Ground-state bootstrap of coupled anharmonic modes

On the whole of ℝ², with ħ = 1, H = ½(p_x² + p_y²) + V and
  V = 0.5x⁴ − 0.5y² + 0.25y⁴ − 0.25x²y + 0.5x²y² − 0.5y.
Bound the ground energy E₀ on both sides.

Bounds, including derived ones, are rounded outwards (lower ones down, upper ones up). Widths, growth factors and percentages come from the printed numbers, and keep two significant digits.

The ground state is invariant under x → −x. The partial derivatives of V are
  V_x = 2x³ + xy² − 0.5xy
  V_y = x²y + y³ − 0.25x² − y − 0.5
Stationarity, ⟨[H, O]⟩ = 0, gives
  O = xp_x: ⟨p_x²⟩ = 2⟨x⁴⟩ + ⟨x²y²⟩ − 0.5⟨x²y⟩
  O = yp_y: ⟨p_y²⟩ = ⟨x²y²⟩ + ⟨y⁴⟩ − 0.25⟨x²y⟩ − ⟨y²⟩ − 0.5⟨y⟩
  O = p_y: ⟨x²y⟩ + ⟨y³⟩ − 0.25⟨x²⟩ − ⟨y⟩ − 0.5 = 0
So E₀ = ⟨ε⟩, with ε = 1.5x⁴ + 1.5x²y² + 0.75y⁴ − 0.625x²y − y² − 0.75y.

Every state has ⟨O†O⟩ ≥ 0, and the ground state also has ⟨O†[H, O]⟩ ≥ 0, as O cannot lower its energy. For O = ∂_x + W, with a polynomial W, these are ⟨P⟩ ≥ 0 and ⟨N⟩ ≥ 0, where
  P = xV_x + W² − W_x, N = ½V_xx − 2WV_x + 0.5|∇W|², and likewise in the other variables.

From below:
  O = ∂_x + 1.2x: P₁ = 2x⁴ + x²y² − 0.5x²y + 1.44x² − 1.2
  O = ∂_y − 0.6 + 0.3y + 0.2x² + 0.5y²: P₂ = 0.04x⁴ + 1.2x²y² + 1.25y⁴ − 0.13x²y + 0.3y³ − 0.24x² − 1.51y² − 1.86y + 0.06
  ε − 0.5P₁ − 0.5P₂ = 0.48x⁴ + 0.4x²y² + 0.125y⁴ − 0.31x²y − 0.15y³ − 0.6x² − 0.245y² + 0.18y + 0.57
This equals 0.34 + vᵀGv, where the positive pivots of G's Gaussian elimination show that it is a sum of squares:
  v = (y², x², y, 1), G = [0.125, 0.2, −0.075, −0.16; 0.2, 0.48, −0.155, −0.3; −0.075, −0.155, 0.075, 0.09; −0.16, −0.3, 0.09, 0.23], pivots ≈ 0.13, 0.16, 0.022, 0.0022
Hence E₀ ≥ 0.34.

From above:
  O = ∂_x + 1.8x: N₃ = −7.2x⁴ − 3.6x²y² + 1.8x²y + 3x² + 0.5y² − 0.25y + 1.62
  O = ∂_y + 1.5y: N₄ = −3x²y² − 3y⁴ + 0.75x²y + 0.5x² + 4.5y² + 1.5y + 0.625
  −ε − 0.26N₃ − 0.34N₄ − 0.41V_y = 0.372x⁴ + 0.456x²y² + 0.27y⁴ − 0.508x²y − 0.41y³ − 0.8475x² − 0.66y² + 0.715y − 0.4287
This equals −1.15 + vᵀGv:
  v = (y², x², y, 1), G = [0.27, 0.228, −0.205, −0.43; 0.228, 0.372, −0.254, −0.42375; −0.205, −0.254, 0.2, 0.3575; −0.43, −0.42375, 0.3575, 0.7213], pivots ≈ 0.27, 0.18, 0.0079, 0.014
Hence E₀ ≤ 1.15.

Give weight 1 to x and y and weight 2 to each momentum. Both conditions, for all O up to a total weight, and stationarity, for products of two such O, form a semidefinite program in the moments. Its least and greatest ⟨H⟩ bound E₀, and its duals are checked exactly. The width between the bounds is relative to the zero-point energy, E₀ − min V ≈ 1.37.

constraints | free moments | lower | upper | width | seconds
⟨V⟩ with position moments only | 8 | −0.8018 | none | — | 0.01
weight 2, without ⟨O†[H, O]⟩ ≥ 0 | 7 | 0.36 | none | — | 0.02
weight 2 (8 operators) | 10 | 0.36 | 1.06 | 0.51 | 0.03
weight 3 (16 operators) | 20 | 0.5651 | 0.610 | 0.033 | 0.05
weight 4 (30 operators) | 30 | 0.572712 | 0.5743 | 0.0012 | 0.1
weight 5 (50 operators) | 48 | 0.57278805 | 0.5727908 | 2.0×10⁻⁶ | 0.5
weight 6 (80 operators) | 65 | 0.57278827 | 0.57278830 | 2.2×10⁻⁸ | 2

Trial states give E₀ ≤ 0.5766 (Hartree product) and E₀ ≤ 0.57278828 (44 oscillator states a variable). The bootstrap's upper bound passes the first at weight 4.

With constraints left out at weight 4, each bound's distance from the opposite end of the best interval, [0.57278827, 0.57278828], grows by the factor in brackets:

restriction | lower | upper
momenta appear in no product | 0.557 (×210) | 1.05 (×320)
no O above weight 2 mixes variables | 0.5674 (×71) | 0.592 (×13)
⟨O†[H, O]⟩ ≥ 0 only to weight 3, stationarity kept | 0.5686 (×55) | 0.609 (×24)
⟨O†O⟩ only to weight 3 | 0.5700 (×37) | 0.588 (×10)
no O of weight 4 acts on x | 0.5715 (×17) | 0.596 (×15)

The same constraints bound other means. The further columns are uncertified.

mean of | certified at weight 4 | a loose optimum at weight 2, without ⟨O†[H, O]⟩ ≥ 0 | Hartree product state
y | [0.6531, 0.6586] | 0.37 | 0.65
x² | [0.33109, 0.33171] | 0.4121 | 0.33
y² | [0.8656, 0.8681] | 0.83 | 0.86
x²y² | [0.2678, 0.2689] | 0.34 | 0.28
x⁴ | [0.30243, 0.30301] | 0.1698 | 0.30
p_x² | [0.76907, 0.76967] | 0.61 | 0.77

The loose optimum has ⟨x⁴⟩/⟨x²⟩² = 1.00, as if |x| took a single value, while the true ratio is in [2.748, 2.765]. O = x − 0.02xy − 0.06x³ − 0.04xy² has zero mean, ⟨O[H, O]⟩ ≤ 0.4038 and ⟨O²⟩ ≥ 0.2694, so E₁ − E₀ ≤ 1.499 (diagonalization gives 1.064). A Gaussian with variances 0.32 and 0.38, centred at (0, 0.65), gives E₀ ≤ 0.6171, above the best upper bound by 3.2% of the zero-point energy.